Is there a gap in a qutrit chain with the moves 02 ↔ 20 and 11 ↔ 12 ↔ 21?

Each site of an infinite chain has the states |0⟩, |1⟩, |2⟩, and H = Σhᵢ, where hᵢ acts on 2 consecutive sites as P₁ + P₂ + 2P₃, with orthogonal projectors on
P₁: 2|02⟩ − 3|20⟩
P₂: 2|11⟩ − 3|12⟩ + |21⟩
P₃: the span of |01⟩, |10⟩, |22⟩
Bound Δ, the infimum of the positive spectrum over all finite defects and domain walls between zero-energy states.

All bounds are rounded outwards (lower ones down, upper ones up). The percentage width comes from the printed bounds, as does the factor after “at least”, which is rounded down.

The moves conserve the count N(1) + N(2). Up to period 3, the repeating pattern on which no term acts is 0.

Upper bounds. H maps a finite defect in such patterns only to other shapes and positions of it, and any positive level among these is at least Δ (z is the Bloch phase per step, tried at ±1). A search of hundreds of defects for low levels gave these examples:
- …000 1 000… cannot move. On it H = 4.
- …000 2 000… only hops, in steps of 1. On it 13H = 13 − 6z − 6z⁻¹. At z = 1 this is 1/13.

On 3 sites, h₁+h₂ splits the strings on which it acts into connected classes:
001 (and 1 more with this spectrum): 2
002 020 200: [[4,−6,0], [−6,13,−6], [0,−6,9]]/13, eigenvalues 0, 7/13, 19/13
010 (and 2 more with this spectrum): 4
011 012 021 201: [[416,−78,26,0], [−78,481,−39,0], [26,−39,69,−84], [0,0,−84,490]]/182, characteristic polynomial (x − 2)(91x³ − 546x² + 886x − 199), eigenvalues 0.266, 2, 2.77, 2.97
022 202 220: [[30,−6,0], [−6,13,−6], [0,−6,35]]/13, characteristic polynomial 169x³ − 1014x² + 1823x − 870, eigenvalues 0.753, 2.41, 2.84
102 110 120 210: [[420,0,−84,0], [0,416,−78,26], [−84,−78,243,−39], [0,26,−39,377]]/182, characteristic polynomial (x − 2)(182x³ − 1092x² + 2043x − 1134), eigenvalues 1.00, 2, 2.33, 2.67
111 112 121 122 211 212 221: [[8,−6,−4,0,2,0,0], [−6,13,−3,−6,0,2,0], [−4,−3,10,0,−3,0,0], [0,−6,0,37,0,−3,0], [2,0,−3,0,5,−6,2], [0,2,0,−3,−6,10,−3], [0,0,0,0,2,−3,29]]/14, eigenvalues 0, 0.0745, 0.814, 1.02, 1.18, …

A short certificate, checked exactly, is M = 0.35{h₁,h₂} + 0.45{h₂,h₃} + 0.2{h₃,h₄} + 0.5{h₁,h₃} + 0.5{h₂,h₄} + {h₁,h₄} + ΣᵢΣ_P aᵢ(P) g(P) Pᵢ ≥ 0, where h = Σg(P) P:
projector | g | a₁, a₂, a₃, a₄ | g − Σa
P₁ | 1 | 0.15, 0.4, 0.3, 0.08 | 0.07
P₂ | 1 | 0.1, 0.4, 0.4, 0.03 | 0.07
P₃ | 2 | 0.1, 0.65, 0.8, 0.38 | 0.07
The anticommutators have total weight 1 at each distance up to 3, as in H², and farther terms commute and have products ≥ 0. So the translates of M add up to at most H² − 0.07H, and Δ ≥ 0.07.

Lower bounds. Let εₘ be the least nonzero level of m consecutive terms with open ends. Terms more than 1 apart commute, so their products are ≥ 0, and ‖h‖ ≤ 2. Squaring the block and adding its translates, as Knabe did, then gives Δ ≥ (mεₘ − 2)/(m − 1), which no length below makes positive. More flexibly, a semidefinite program makes Σᵢⱼhᵢhⱼ/(m − |i − j|) − γΣhᵢ/m + Y⊗1 − 1⊗Y ≥ 0 on the block, where Y acts on the excited states of m − 1 terms, within each class of strings that they connect. Over all translates Y cancels and only distant products are missing, so H² ≥ γH and Δ ≥ γ.
m | largest matrix | εₘ ≥ | in the class of | unknowns in Y | γ | seconds
2 | 7 | 0.0745 | 111 | 5 | fails (≈ −0.67) | 0.03
3 | 15 | 0.0636 | 1111 | 55 | 0.0769230 | 0.1
4 | 31 | 0.1274 | 11111 | – | not run | 0.03
5 | 72 | 0.1891 | 111111 | – | not run | 0.09
6 | 201 | 0.1683 | 0000002 | – | not run | 0.2

What mattered at m = 3. Each version of that inequality is limited by a worst block state (uncertified), whose products at distance 0, 1, … add up to about the best γ, in units of its energy. With Y = 0 it has 1, 60, 39% of its energy on successive terms, whereas Y forces equal shares.
version | % of its energy in the leading parts of h | products by distance | γ
Y = 0 | P₂: 71, P₃: 29 | 1.285, −1.822, 0.021 | none
no products beyond distance 1 | P₂: 73, P₃: 27 | 1.267, −1.279 | none
full | P₁: 100 | 1.0000, −0.9231, ≈0 | 0.0769230

So 0.0769230 ≤ Δ ≤ 1/13, a width of under 0.001% of the upper bound. The level ε₆ exceeds Δ by a factor of at least 2.1.